Eight particles with springs and a Gaussian core in two dimensions: the lowest level of each permutation symmetry

Eight particles of equal mass move in the two-dimensional continuum at zero total momentum, with H = Σpᵢ²/2m + Σv(rᵢⱼ) over 28 pairs and v(r) = r² + 2 exp(−(r/0.5)²). Units are ħ = m = 1. Functions of their positions are sorted by Young diagrams, from the symmetric [8] to the antisymmetric [1,1,1,1,1,1,1,1]. Bound the bottom E of the spectrum for each diagram with at most four rows. Which orderings follow?

Bounds and ranges are rounded outwards (lower ends down, upper ends up). Gaps come from the printed numbers.

Pairs. At zero total momentum H is the sum over pairs of ap² + v with a = 2/8 (Hall–Post), so an even pair is above that operator's lowest even level, and an odd pair above its lowest odd one. These are at least 1.541 and 2.191. On average, even pairs outnumber odd ones by the diagram's content, Σ(column − row).
Stars. H is also half the sum, over each choice of a central particle, of the others moving independently around it in ap² + v with a = 1/7 (Lévy-Leblond). They must fill its levels as if each column of the diagram were one kind of fermion. Let Fₙ be the sum of the lowest n states; labels such as 1p count the levels within a partial wave. A column of length n then contributes [(8 − n)Fₙ + nFₙ₋₁]/2. The lowest states are at or above 1.365 (1s), 1.770 (1p ×2) and 2.377 (1d ×2).
diagram | content | even, odd pairs | pairs: E ≥
[8] | 28 | 28, 0 | 43.14
[7,1] | 20 | 24, 4 | 45.74
[6,2] | 14 | 21, 7 | 47.69
[6,1,1] | 12 | 20, 8 | 48.34
[5,3] | 10 | 19, 9 | 48.99
[5,2,1] | 7 | 17.5, 10.5 | 49.97
[5,1,1,1] | 4 | 16, 12 | 50.94
[4,4] | 8 | 18, 10 | 49.64
[4,3,1] | 4 | 16, 12 | 50.94
[4,2,2] | 2 | 15, 13 | 51.59
[4,2,1,1] | 0 | 14, 14 | 52.24
[3,3,2] | 0 | 14, 14 | 52.24
[3,3,1,1] | −2 | 13, 15 | 52.89
[3,2,2,1] | −4 | 12, 16 | 53.54
[2,2,2,2] | −8 | 10, 18 | 54.84
Stars beat pairs for none of these; for [2,2,2,2] they give 4 F₄ + 4 F₃ ≥ 48.74.

Upper bounds come from one determinant for each column, a product that has exactly that symmetry because the columns fill nested sets of oscillator orbitals, the lowest being exp(−r²/2s), filled in the order x, y, xx, xy, …. With Q quanta, their internal kinetic energy is (Q + 7)/2s, and their potential energy is a sum of Talmi integrals Iₖ, the means of v in the densities r²ᵏ exp(−r²/2s). As v is convex in r², any tangent α + λr² lies below it, and that solvable problem bounds E from the same side (envelope theory). The gap to the best lower bound is relative to the trial state's kinetic energy.
diagram | Q | ⟨V⟩ | s | E ≤ | envelope: E ≥ | gap
[8] | 0 | 28I₀ | 0.363 | 44.32 | 33.00 | 12%
[7,1] | 1 | 24I₀ + 4I₁ | 0.342 | 47.01 | 35.97 | 11%
[6,2] | 2 | (83/4)I₀ + (13/2)I₁ + (3/4)I₂ | 0.327 | 49.81 | 39.14 | 15%
[6,1,1] | 2 | 20I₀ + 8I₁ | 0.327 | 49.60 | 39.14 | 9.2%
[5,3] | 3 | (73/4)I₀ + (15/2)I₁ + (9/4)I₂ | 0.315 | 52.76 | 42.47 | 24%
[5,2,1] | 3 | 17I₀ + 10I₁ + I₂ | 0.315 | 52.40 | 42.47 | 15%
[5,1,1,1] | 4 | (31/2)I₀ + (45/4)I₁ − I₂ + (9/4)I₃ | 0.307 | 55.77 | 45.93 | 27%
[4,4] | 4 | (33/2)I₀ + 7I₁ + (9/2)I₂ | 0.306 | 55.87 | 45.93 | 35%
[4,3,1] | 4 | (59/4)I₀ + (21/2)I₁ + (11/4)I₂ | 0.305 | 55.36 | 45.93 | 25%
[4,2,2] | 4 | 14I₀ + 12I₁ + 2I₂ | 0.305 | 55.14 | 45.93 | 20%
[4,2,1,1] | 5 | (209/16)I₀ + (209/16)I₁ − (21/16)I₂ + (51/16)I₃ | 0.299 | 58.73 | 49.50 | 32%
[3,3,2] | 5 | 12I₀ + 12I₁ + 4I₂ | 0.298 | 58.14 | 49.50 | 29%
[3,3,1,1] | 6 | (91/8)I₀ + (107/8)I₁ − (7/8)I₂ + (33/8)I₃ | 0.293 | 61.88 | 53.16 | 39%
[3,2,2,1] | 6 | (83/8)I₀ + (117/8)I₁ − (3/8)I₂ + (27/8)I₃ | 0.292 | 61.52 | 53.16 | 36%
[2,2,2,2] | 8 | (489/64)I₀ + (255/16)I₁ − (37/32)I₂ + (63/16)I₃ + (105/64)I₄ | 0.283 | 68.15 | 60.69 | 28%

What follows. The bounds order 58 of the 105 pairs of diagrams, through chains of these steps: [8] is below [7,1]; [7,1] is below [6,2], [6,1,1] and [5,3]; [6,2] is below [5,2,1], [5,1,1,1], [4,3,1], [4,2,2], [4,2,1,1] and [3,3,2]; [6,1,1] is below [5,2,1], [5,1,1,1], [4,4], [4,3,1], [4,2,2], [4,2,1,1] and [3,3,2]; [5,3] and [5,2,1] are below [3,3,1,1], [3,2,2,1] and [2,2,2,2]; [5,1,1,1], [4,4], [4,3,1], [4,2,2], [4,2,1,1] and [3,3,2] are below [2,2,2,2]. Among them is [6,1,1] < [4,4], where neither diagram comes from the other by moving boxes downwards. The step from [8] to [7,1] costs between 1.4 and 3.9.